Casimir bounds for Cr₄Ni₄ as a doubly bridged double cubane

Sites 1, 2, 7, 8 are Cr³⁺ (s = 3/2); sites 3, 4, 5, 6 are Ni²⁺ (s = 1). H = Σ J Sᵢ·Sⱼ over 14 bonds (model values, cm⁻¹):
J = 12 on 1–3, 1–4, 2–3, 2–4, 3–4, 5–7, 5–8, 6–7, 6–8
J = 8 on 7–8
J = 6 on 1–2
J = −4 on 3–6, 4–5, 5–6
Bound E₀, the lowest of its 20,736 energies, by splitting H into solvable pieces.

Bounds are rounded outwards (lower ones down, upper ones up). Gaps, the slack and its shares come from the printed numbers.

If H is a sum of pieces, E₀ is at least the sum of their lowest eigenvalues. S(A) sums the spins on the sites A, so S(A)² = Σ s(s+1) + 2Σ Sᵢ·Sⱼ. Two such spins of sizes a and b, coupled to c (written a ⊗ b → c), have S(A)·S(B) = [c(c+1) − a(a+1) − b(b+1)]/2. Images are under the 8 symmetries generated by (1 2), (7 8) and (3 4)(5 6).

Minimizing each bond, E₀ ≥ −6×(3/2)×(3/2 + 1) − 8×12×1×(3/2 + 1) − 12×1×(1 + 1) − 3×4×1×1 − 8×(3/2)×(3/2 + 1) = −328.5. That would need S₁·S(2,3,4) = −3.75 − 2×2.5 = −8.75, below its minimum −6.75.

A star is a site with some of its neighbours. A linear program shares the couplings among stars:
  3 S₁·S(2,3,4) ≥ −3×(3/2)×(7/2 + 1) = −20.25; likewise S₂·S(1,3,4)
  6 S₃·S(1,2,4) ≥ −6×1×(4 + 1) = −30; likewise S₄·S(1,2,3)
  4 S₇·S(5,6,8) ≥ −4×(3/2)×(7/2 + 1) = −27; likewise S₈·S(5,6,7)
  3 S₃·S(1,2) ≥ −3×1×(3 + 1) = −12; likewise S₄·S(1,2)
  8 S₅·S(7,8) ≥ −8×1×(3 + 1) = −32; likewise S₆·S(7,8)
  −4 S₃·S₆ ≥ −4×1×1 = −4; likewise S₄·S₅
  −4 S₅·S₆ ≥ −4×1×1 = −4
Pairs in several pieces get their full J: 2×3 = 6 on 1–2; 6 + 2×3 = 12 on 1–3; 2×6 = 12 on 3–4; 8 + 4 = 12 on 5–7; 2×4 = 8 on 7–8 (and pairs equivalent by symmetry). So E₀ ≥ −2×20.25 − 2×30 − 2×27 − 2×12 − 2×32 − 2×4 − 4 = −254.5. No weights do better: ⟨Sᵢ·Sⱼ⟩ = −2.75 on 1–2, 7–8; −2 on 1–3, 1–4, 2–3, 2–4, 5–7, 5–8, 6–7, 6–8; −1 on 3–4; 1 on 3–6, 4–5, 5–6 obeys all such inequalities at this energy. But it makes S(1,2,3,4)² = 11.5 + 2×(−2.75 − 4×2 − 1) = −12, below its minimum 0.

Adding triangles and tetrahedra:
  3 S(1,2,3,4)² ≥ 0
  4 S(5,6,7,8)² ≥ 0
  1.5 S(1,3,4)² ≥ 1.5×(1/2)×(3/2) = 1.125; likewise S(2,3,4)²
  3 S₃·S(1,2) ≥ −3×1×(3 + 1) = −12; likewise S₄·S(1,2)
  4 S₅·S(7,8) ≥ −4×1×(3 + 1) = −16; likewise S₆·S(7,8)
  −4 S₃·S₆ ≥ −4×1×1 = −4; likewise S₄·S₅
  −12 S₅·S₆ ≥ −12×1×1 = −12
Pairs in several pieces get their full J: 6 + 2×3 = 12 on 1–3, 3–4; 8 − 12 = −4 on 5–6; 8 + 4 = 12 on 5–7 (and pairs equivalent by symmetry). Subtract the squares' s(s+1) terms, 17×3.75 + 20×2 = 103.75. So E₀ ≥ 2×1.125 − 2×12 − 2×16 − 2×4 − 12 − 103.75 = −177.5. Bicliques such as S(1,2)·S(3,4) gain nothing.

S(A)², S(B)² and S(A)·S(B) commute, so mixed pieces are solvable too, bonded or not:
  12 S(1,2)·S(3,4) + 3 S(1,2)² + 6 S(3,4)² is least at 3 ⊗ 2 → 1: 12×(−8) + 3×12 + 6×6 = −24
  12 S₅·S(7,8) + 2 S(7,8)² is least at 1 ⊗ 3 → 2: 12×(−4) + 2×12 = −24 [2 images]
  −4 S₃·S₆ ≥ −4×1×1 = −4; likewise S₄·S₅
  −4 S₅·S₆ ≥ −4×1×1 = −4
Pairs in several pieces get their full J: 2×4 = 8 on 7–8 (and pairs equivalent by symmetry). Subtract the squares' s(s+1) terms, 14×3.75 + 12×2 = 76.5. So E₀ ≥ −24 − 2×24 − 2×4 − 4 − 76.5 = −160.5.

Any state's mean energy bounds E₀ from above. A collinear state with 3, 4, 5, 6 down frustrates 1–2, 3–4, 7–8 and gives −8×18 − 3×4 + 12 + 13.5 + 18 = −112.5. In a coupled state Sᵢ acts as gᵢS(A) (projection theorem), with g = 1 at first. Joining A to B adds the energy K times the product S(A)·S(B), where K = Σ J gᵢgⱼ over the bonds between them:
  Align S(1,2) to 3: g = 1/2, inner bonds 6×2.25 = 13.5.
  Align S(3,4) to 2: g = 1/2, inner bonds 12×1 = 12.
  Align S(5,6) to 2: g = 1/2, inner bonds −4×1 = −4.
  Align S(7,8) to 3: g = 1/2, inner bonds 8×2.25 = 18.
  S(1,2) with S(3,4), 3 ⊗ 2 → 1: product (2 − 12 − 6)/2 = −8, K = 4×12×(1/2)×(1/2) = 12, energy −96; g scales by (12 − 8)/2 = 2 and −1.
  S(5,6) with S(7,8), 2 ⊗ 3 → 1: product (2 − 6 − 12)/2 = −8, K = 4×12×(1/2)×(1/2) = 12, energy −96; g scales by (6 − 8)/2 = −1 and 2.
  S(1,2,3,4) with S(5,6,7,8), 1 ⊗ 1 → 2: product (6 − 2 − 2)/2 = 1, K = −2×4×(−1/2)×(−1/2) = −2, energy −2.
So E₀ ≤ 13.5 + 12 − 4 + 18 − 2×96 − 2 = −154.5, with S = 2.

method | certified E₀ | relative gap to −155.76
14 bonds | ≥ −328.50 | 111%
+ 60 stars | ≥ −254.50 | 63%
+ 10 triangles and tetrahedra | ≥ −177.50 | 14%
+ 7 bicliques | ≥ −177.50 | 14%
6 pieces as above | ≥ −160.50 | 3.0%
SDP, ⟨O†O⟩ ≥ 0 for O linear in the spins (11 moments, <0.1 s) | ≥ −210.41 | 35%
SDP, O quadratic (117 moments, 0.1 s) | ≥ −156.70 | 0.60%
collinear | ≤ −112.50 | 28%
coupled | ≤ −154.50 | 0.81%
diagonalization (blocks ≤ 601, 0.4 s) | −155.77 to −155.76 | 0

Uncertified ⟨Sᵢ·Sⱼ⟩, averaged over images, in the ground state (coupled state in brackets): 2.25 (2.25) on 1–2, −1.99 (−2.00) on 1–3, 1.00 (1.00) on 3–4, 0.54 (0.25) on 3–6, 1.00 (1.00) on 5–6, −1.99 (−2.00) on 5–7, 2.25 (2.25) on 7–8. The last split's slack, −155.76 + 160.5 = 4.74, divides among its pieces by how far their means in that state (from unrounded correlations) exceed their minima:
piece | mean | minimum | share with images
−4 S₃·S₆ | −2.15 | −4 | 78%
12 S₅·S(7,8) + 2 S(7,8)² | −23.74 | −24 | 11%
12 S(1,2)·S(3,4) + 3 S(1,2)² + 6 S(3,4)² | −23.49 | −24 | 11%
−4 S₅·S₆ | −3.998 | −4 | <0.5%

Diagonalization finds S = 2 for the ground state. It puts other total spins, led by 1, above −154.54, so at least 1.22 cm⁻¹ higher.